Free energy of the face-cubic antiferromagnet on the simple cubic lattice

The infinite simple cubic lattice has a site at each integer (x,y,z). Bonds join sites that differ by (1,0,0), (0,1,0) or (0,0,1). Each site has a unit vector along one of the axes X, Y, Z or their opposites x, y, z, and cᵢⱼ is the scalar product of two of them. The Boltzmann weight has a factor (2/3)^cᵢⱼ for each bond. Z sums these weights on a box of N sites with free boundaries. Bound p = lim (ln Z)/N, which is −βf per site.

Bounds are rounded outwards (lower ones down, upper ones up). Gaps and percentages come from the printed numbers.

The best product state found is uniform. Its mean log weight is zero, so its entropy gives p ≥ 1.7917 (Gibbs–Bogoliubov).

Order the sites by z, then y, then x, and write the weight as a product of one factor W per site, which depends on that site and on a few earlier ones, its shield. Summing over the last site turns its W into a number R(shield), and so on backwards, so each site multiplies Z by between min R and max R. Moving a positive factor from some sites in one W to their translates in another leaves p unchanged, and can make R more even. Site 0 is the origin, and its shield is the first k of 1, 2, … = (−1,0,0), (0,−1,0), (0,0,−1), (1,−1,0), (0,1,−1), (1,0,−1), (1,1,−1). Shield states are listed up to rotations and reflections of all the spins together.

With nothing moved, only the sites that interact with site 0 matter.
W = (2/3)^(c₀₁ + c₀₂ + c₀₃), so R(XXX) = 8/27 + 4 + 27/8 = 1657/216, R(XXY) = R(XYX) = R(XYY) = 4/9 + 2/3 + 2 + 9/4 + 3/2 = 247/36, R(XYZ) = 3×2/3 + 3×3/2 = 13/2, and otherwise R = 37/6.
Hence 37/6 ≤ e^p ≤ 1657/216, and 1.819 ≤ p ≤ 2.038.

At k = 5, move factors from 1,2 to 0,4 and 2,3 to 0,5.
W = (2/3)^(c₀₁ + c₀₂ + c₀₃) · (16/15)^(c₀₄ + c₀₅ − c₁₂ − c₂₃). The 236 sums run from R(XXxXX) = 0.759 + 4 + 1.318 = 6.077 to R(XxXxx) = 0.6667 + 4×1.1378 + 1.9418 ≈ 7.160.
Hence, rounding outwards, 6.076 ≤ e^p ≤ 7.160, and 1.804 ≤ p ≤ 1.969.

Next, arbitrary moved factors are optimized for each side separately, the lower one by a local search. The upper bound is then the Markov entropy decomposition, which replaces the entropy per site by that of a site given its shield. Gaps are relative to Δ = p − 1.7918, the gain over uniformly random states, which is 0.0887 at the midpoint of the best bounds.
k | shield states | p ≥ | p ≤ | gap/Δ | time
3 | 11 | 1.819 | 2.038 | 247% | 0.06 s
4 | 48 | 1.819 | 1.963 | 162% | 0.08 s
5 | 236 | 1.819 | 1.951 | 149% | 0.2 s
6 | 1,248 | 1.856 | 1.907 | 57% | 0.7 s
7 | 6,896 | 1.856 | 1.905 | 55% | 9 s

Adding (1,0,−1) at k = 6 divides the gap by 2.6, while adding (1,1,−1) at k = 7 removes 3.9% of it. The Bethe approximation, 1.8740, is not excluded by the bounds. At k = 5, the upper bound is 2.038 with nothing moved, no better with one-site factors and 1.951 with pairs, as with all factors.

The local distribution that attains the k = 7 upper bound has, uncertified, ⟨cᵢⱼ⟩ = −0.221, against 0 in the product state. With the weight (2/3)^(cᵢⱼ) changed to w^(cᵢⱼ), w = 1/2 gives p ≤ 2.247 and w = 8/9 gives p ≤ 1.800. As p is convex in ln w, with slope 3⟨cᵢⱼ⟩, chords to p ≥ 1.856 prove −0.46 ≤ ⟨cᵢⱼ⟩ ≤ −0.06, averaged over bonds.